Saturation field of competing exchange on the floret pentagonal lattice, J = (0.4, 1, −3)

Spins 1/2 sit on the infinite floret pentagonal lattice (the dual of the tiling 3⁴.6). Its 2D cell has nine sites (A, B1 to B6, C1, C2), and B2(0,−1) is B2 shifted by (0,−1) cells. Each cell's 15 bonds form three symmetry classes:
class 1, J₁ = 0.4: A–B1, A–B2(0,−1), A–B3, A–B4, A–B5(1,0), A–B6 (making six-arm stars)
class 2, J₂ = 1: B1–B2, B3–B4(−1,−1), B5–B6 (making dimers)
class 3, J₃ = −3: B1–C1, B2–C2, B3–C1(0,−1), B4–C2, B5–C1, B6–C2(−1,−1) (making three-arm stars)
H = Σ J Sᵢ·Sⱼ − h Σ Sᶻᵢ counts each bond once, with ħ = 1. Bound h*, the least h at which the fully polarized state is a ground state.

Bounds are rounded outwards (lower ones down, upper ones up). Gaps come from the printed bounds.

Let p₁, p₂, p₃ average the singlet projector Π = 1/4 − S·S by class, and n average ν = 1/2 − Sᶻ. A cell's energy exceeds the polarized state's by −2.4 p₁ − 3p₂ + 18p₃ + 9hn. Since 0 ≤ Πᵢⱼ ≤ νᵢ + νⱼ, and the antiferromagnetic couplings sum to 2.4 at A, 1.4 at B1 and 0 at C1, h* ≤ 2.4.

Give a magnon, or one flipped spin, the amplitudes u = 8, −1, −1, −1, −1, −1, −1, −1, −1 on A, B1, B2, B3, B4, B5, B6, C1, C2 in every cell. A bond's Π is then (Δu)²/2, and by class Σ(Δu)² is 6 × 9² = 486, 0 and 0. So h* ≥ (0.4 × 486)/(2 × 72) = 27/20 = 1.35.

This optimized state lies below the polarized one for h under its entry, by interval arithmetic.
state | h* ≥
one magnon, with Bloch phases (0°, 0°) per cell | 1.359
A search for compact bound states of two, three or four magnons found none that beats one magnon.

Spread the coefficients of −2.4 p₁ − 3p₂ + 18p₃ + 9hn over a cluster to make an operator W, perhaps with added terms whose weights cancel over equivalent places. If W ≥ 0, then summing its symmetry copies shows that no state lies below the polarized one, so h* ≤ h. Here is one of 50 clusters tried with tuned weights, the best trade-off of bound and simplicity in its size range:
I, B1 with its three neighbours and two further sites: B1, C1, B2, A, C2, B4
The table has the best h at which a search by Newton's method certified each, to 0.001, with the number of free weights in brackets.
cluster | sites | equal weights | tuned weights | added pair terms | added three-site terms | gap relative to 1.359 | seconds
I | 6 | 1.518 | 1.374 (6) | 1.360 (16) | 1.360 (28) | 0.074% | 0.7

At h = 1.38, number the sites of I from 1 to 6 and share out these weights evenly:
Π, class 1, total −2.4: −1.2 over 1–4; −1.2 over 4–6
Π, class 2, total −3: −3 over 1–3
Π, class 3, total 18: 0 over 1–2; 9 over 3–5; 9 over 5–6
ν, A sites, total 1.38: 1.38 over 4
ν, B sites, total 8.28: 6 over 1; −0.03 over 3; 2.31 over 6
ν, C sites, total 2.76: 0.01 over 2; 2.75 over 5
With 1 to 6 flipped spins, W's lowest levels are 0.0049, 0.015, 0.21, 1.8, 4.0, 12. Interval Cholesky factorization proves W ≥ 0.0048 outside the polarized state, where it vanishes, so h* ≤ 1.38. The table's 1.374 comes from a separate certificate at that h, with the weights tuned to seven decimals.

The best upper bound is the table's entry for I with added pair terms, whose certificate isn't printed. So 1.359 ≤ h* ≤ 1.360. The two sides are only 0.001 apart.